Bounds along a uniform stretch of BeH₂⁴⁺ (isosceles triangle with apex angle 120°)

Two electrons move in the continuum around fixed nuclei: H(1) and H(2) are each a distance R from Be, at an angle of 120°. In atomic units Ĥ = h₁ + h₂ + 1/r₁₂ + 8.5773…/R, with h = −∇²/2 − 1/r_H(1) − 4/r_Be − 1/r_H(2), and the last term of Ĥ is the Coulomb energy among the centres. The point group is C2v, with H(1) at (0, 0.87, −0.33)R, Be at (0, 0, 0.17)R and H(2) at (0, −0.87, −0.33)R. Enclose the lowest singlet and triplet at R = 0.8, 1.25 and 2, and the two-electron levels between those sizes.

Bounds are rounded outwards (lower ones down, upper ones up), with a²L rounded down and the tangents' coefficients up. Gaps come from the printed numbers.

Certified lower bounds on the lowest few levels of h are:

R | 1a₁ | 2a₁ | 1b₂ | 1b₁
0.8 | −10.512 | −4.152 | −4.384 | −3.703
1.25 | −9.606 | −3.789 | −3.832 | −3.319
2 | −9.003 | −3.204 | −3.165 | −2.923

The electrons' repulsion is positive, so filling those levels gives a lower bound, called bare. Bazley's bound restores part of the repulsion, by the Cauchy–Schwarz inequality 1/r₁₂ ≥ (Q r₁₂ Q)⁻¹ on a set Q of orbital pairs. Correlated Gaussians give the upper bound. If that lies below Bazley's bound ρ on the next level of the same symmetry (or a later one, if several are treated together), their residual, weighted by the inverse kinetic energy, gives a third lower bound (Temple and Lehmann). The lowest singlet has no node and so is totally symmetric, while for other spins the lower bounds are taken over every symmetry and Gaussians are tried in the likeliest. The leading configurations' weights are uncertified. These first tables omit the Coulomb energy among the centres, and give in brackets the gap to the upper bound as a share of the trial function's mean electron repulsion W.

R | lowest singlet found | W | bare | Bazley | ρ | best enclosure
0.8 | ¹A₁ (1a₁)² 98% | 2.209 | −21.024 | −18.818 (6.9%) | −13.5 | [−18.6648295, −18.6648033] (0.0012%)
1.25 | ¹A₁ (1a₁)² 98% | 2.186 | −19.212 | −17.021 (7.0%) | −12.414 | [−16.8683166, −16.8683042] (0.00057%)
2 | ¹A₁ (1a₁)² 98% | 2.190 | −18.006 | −15.813 (7.1%) | −11.401 | [−15.65750284, −15.65749648] (0.00029%)

R | lowest triplet found | W | bare | Bazley | ρ | best enclosure
0.8 | ³B₂ 1a₁ 1b₂ 98% | 1.009 | −14.896 | −13.857 (1.4%) | −11.957 | [−13.8425993, −13.8425426] (0.0056%)
1.25 | ³A₁ 1a₁ 2a₁ 97% | 0.811 | −13.438 | −12.547 (1.1%) | −11.9 | [−12.538838, −12.538449] (0.048%)
2 | ³A₁ 1a₁ 2a₁ 94% | 0.676 | −12.207 | −11.479 (0.95%) | −11.012 | [−11.472886, −11.472608] (0.041%)

The other symmetries are above −13.672099 at R = 0.8 and above −12.5328184 at 1.25, so ³B₂ and ³A₁ cross between those sizes.

R | triplet − singlet with Bazley's bounds | with the best
0.8 | [4.8078033, 4.9754574] | [4.8222040, 4.8222869]
1.25 | [4.3213042, 4.482551] | [4.3294662, 4.3298676]
2 | [4.17849648, 4.340392] | [4.18461048, 4.18489484]

Scaling lengths by R turns R²Ĥ into a kinetic energy plus R times a fixed potential, so for the total energy R²E is concave. At each size a, adding the centres' unrounded energy gives totals L ≤ E ≤ U. Chords of a²L bound R²E from below, and the trial function, of kinetic energy T, gives the tangent a²T + a(U − T)R from above. U is raised by 0.0001, which covers the rounding of T for R ≥ a/2.

a | singlet [L, U] | T | a²L | tangent | halfway to the next size
0.8 | [−7.9432, −7.9430] | 13.8244 | −5.0837 | 8.8477 − 17.4139R | E(1.025) ∈ [−9.9, −8.5]
1.25 | [−10.0065, −10.0063] | 13.6281 | −15.6352 | 21.2940 − 29.5430R | E(1.625) ∈ [−11.6, −10.1]
2 | [−11.3689, −11.3687] | 13.6491 | −45.4756 | 54.5964 − 50.0356R | —

a | triplet [L, U] | T | a²L | tangent | halfway to the next size
0.8 | [−3.1210, −3.1207] | 10.6840 | −1.9975 | 6.8378 − 11.0437R | E(1.025) ∈ [−5.18, −4.26]
1.25 | [−5.6770, −5.6764] | 10.1361 | −8.8704 | 15.8377 − 19.7656R | E(1.625) ∈ [−7.13, −6.17]
2 | [−7.1843, −7.1838] | 9.3777 | −28.7372 | 37.5108 − 33.1230R | —